Do 5dπ and 5fπ cross in SN²²⁺?

An electron in ℝ³ has H = −½Δ − 16/r_A − 7/r_B in atomic units, with A and B fixed R apart. In ξ = (r_A+r_B)/R and η = (r_B−r_A)/R, the level 5dπ has axial angular momentum m = 1, 2 nodes in ξ and one node in η, and 5fπ has m = 1, one node in ξ and 2 nodes in η (the names are those of the united atom). Are their energies E(R) ever equal?

Bounds are rounded outwards (lower ones down, upper ones up). The column "apart by at least" and the percentage come from the printed bounds.

5dπ starts from charge 23's 5d as −529/50 − 4.514R². 4pπ and 5dπ never cross, so at large R they end at −8 (n = 4 on A) and −128/25 (n = 5 on A), 5dπ with parabolic numbers n₁ = 2, n₂ = 1. There it is about −128/25 − 7/R + 105/(32R²).
5fπ starts from charge 23's 5f as −529/50 − 2.257R². 3pπ, 4dπ and 5fπ never cross, so at large R they end at −128/9 (n = 3 on A), −8 (n = 4 on A) and −128/25 (n = 5 on A), 5fπ with parabolic numbers n₁ = 1, n₂ = 2. There it is about −128/25 − 7/R − 105/(32R²).
These series put 5dπ lower at small R and 5fπ lower at large R.

With E = −2p²/R², 2r_Ar_B(H−E) is the sum of X = −∂(ξ²−1)∂ + 1/(ξ²−1) + p²(ξ²−1) − 23Rξ on ξ > 1 and Y = −∂(1−η²)∂ + 1/(1−η²) + p²(1−η²) − 9Rη on |η| < 1. 5dπ pairs X's third eigenvalue α with Y's second β, and 5fπ the second with the third. As α + β grows with p and vanishes at the level, a level is above a trial energy exactly when its α + β > 0 there. On Laguerre and Legendre series, X and Y are diagonal plus a sum of squares. Dropping the squares beyond a cut gives exact floors under α and β, and zeroing the coefficients beyond it gives ceilings.
At R = 0.15 and p = 0.346, 5dπ has α ≤ −6.103 and β ≤ 6.091, so α + β ≤ −0.012; 5fπ has α ≥ −12.062 and β ≥ 12.079, so α + β ≥ 0.017. So 5dπ < −2(0.346/0.15)² < 5fπ.
At R = 0.25 and p = 0.578, 5dπ has α ≥ −6.24 and β ≥ 6.25, so α + β ≥ 0.01; 5fπ has α ≤ −12.26 and β ≤ 12.23, so α + β ≤ −0.03. So 5fπ < −2(0.578/0.25)² < 5dπ.
Hence they cross between 0.15 and 0.25. At 0.25, cuts at N Laguerre and L Legendre terms give:
N | L | 5fπ | 5dπ | apart by at least | time
4 | 4 | [−11.6, −10.6] | [−14.7, −10.5] | overlap | 7 ms
5 | 4 | [−10.9, −10.7] | [−13.2, −10.6] | overlap | 8 ms
6 | 4 | [−10.9, −10.7] | [−12.0, −10.6] | overlap | 7 ms
7 | 4 | [−10.84, −10.71] | [−11.05, −10.67] | overlap | 7 ms
8 | 4 | [−10.84, −10.71] | [−10.69, −10.67] | 0.02 | 8 ms
8 | 6 | [−10.7197, −10.7195] | [−10.6798, −10.6797] | 0.0397 | 8 ms

Bisecting [0.15, 0.25], with cuts that enclose each level to 1/30 of their difference before rounding:
R | 5dπ | 5fπ | lower | N, L (each the larger of the two levels')
0.2 | [−10.6765, −10.6764] | [−10.6701, −10.6699] | 5dπ | 10, 6
0.22 | [−10.6808, −10.6806] | [−10.6887, −10.6886] | 5fπ | 9, 6
0.21 | [−10.67902, −10.67901] | [−10.67913, −10.67912] | 5fπ | 10, 7
0.205 | [−10.6779, −10.6778] | [−10.6746, −10.6744] | 5dπ | 9, 6
0.208 | [−10.6786, −10.6785] | [−10.6773, −10.6772] | 5dπ | 9, 6
0.209 | [−10.67882, −10.67879] | [−10.67821, −10.67819] | 5dπ | 9, 6
0.2095 | [−10.67891, −10.67890] | [−10.67867, −10.67865] | 5dπ | 9, 7
A crossing lies in [0.2095, 0.21], a range of 0.24%. The product RE falls as R grows, by the virial theorem, so the energy there is between 0.21×(−10.68)/0.2095 ≥ −10.706 and 0.2095×(−10.678)/0.21 ≤ −10.652, using long cuts for 5dπ's floor at 0.21 and its ceiling at 0.2095.

There, uncertified, 5dπ has kinetic energy 10.72, ⟨ξ⟩ = 5.43 and ⟨η⟩ = −0.04 in its eigenfunctions of X and Y, and 5fπ has 10.87, 7.17 and −0.03, so the slopes differ by 0.15/0.210 ≈ 0.71. Both have m = 1, yet the non-crossing rule fails, because α is a further conserved quantity: about −6.18 for 5dπ and −12.2 for 5fπ.

Since RE falls, on a stretch [x, y] the difference 5dπ − 5fπ is at least (y × 5dπ's floor at y − x × 5fπ's ceiling at x)/y:
on [0.477, 0.5], (0.477×11.01 − 0.5×10.36)/0.5 ≥ 0.143;
on [0.457, 0.477], (0.457×10.98 − 0.477×10.41)/0.477 ≥ 0.109;
on [0.44, 0.457], (0.44×10.96 − 0.457×10.45)/0.457 ≥ 0.102;
on [0.425, 0.44], (0.425×10.94 − 0.44×10.48)/0.44 ≥ 0.0870;
on [0.412, 0.425], (0.412×10.92 − 0.425×10.5)/0.425 ≥ 0.0859;
on [0.401, 0.412], (0.401×10.91 − 0.412×10.53)/0.412 ≥ 0.0887;
on [0.391, 0.401], (0.391×10.89 − 0.401×10.54)/0.401 ≥ 0.0784;
on [0.25, 0.25059], (0.25×10.719 − 0.25059×10.68)/0.25059 ≥ 0.0137.
With 54 more such stretches, not shown, that excludes a crossing from 0.25 to 0.5.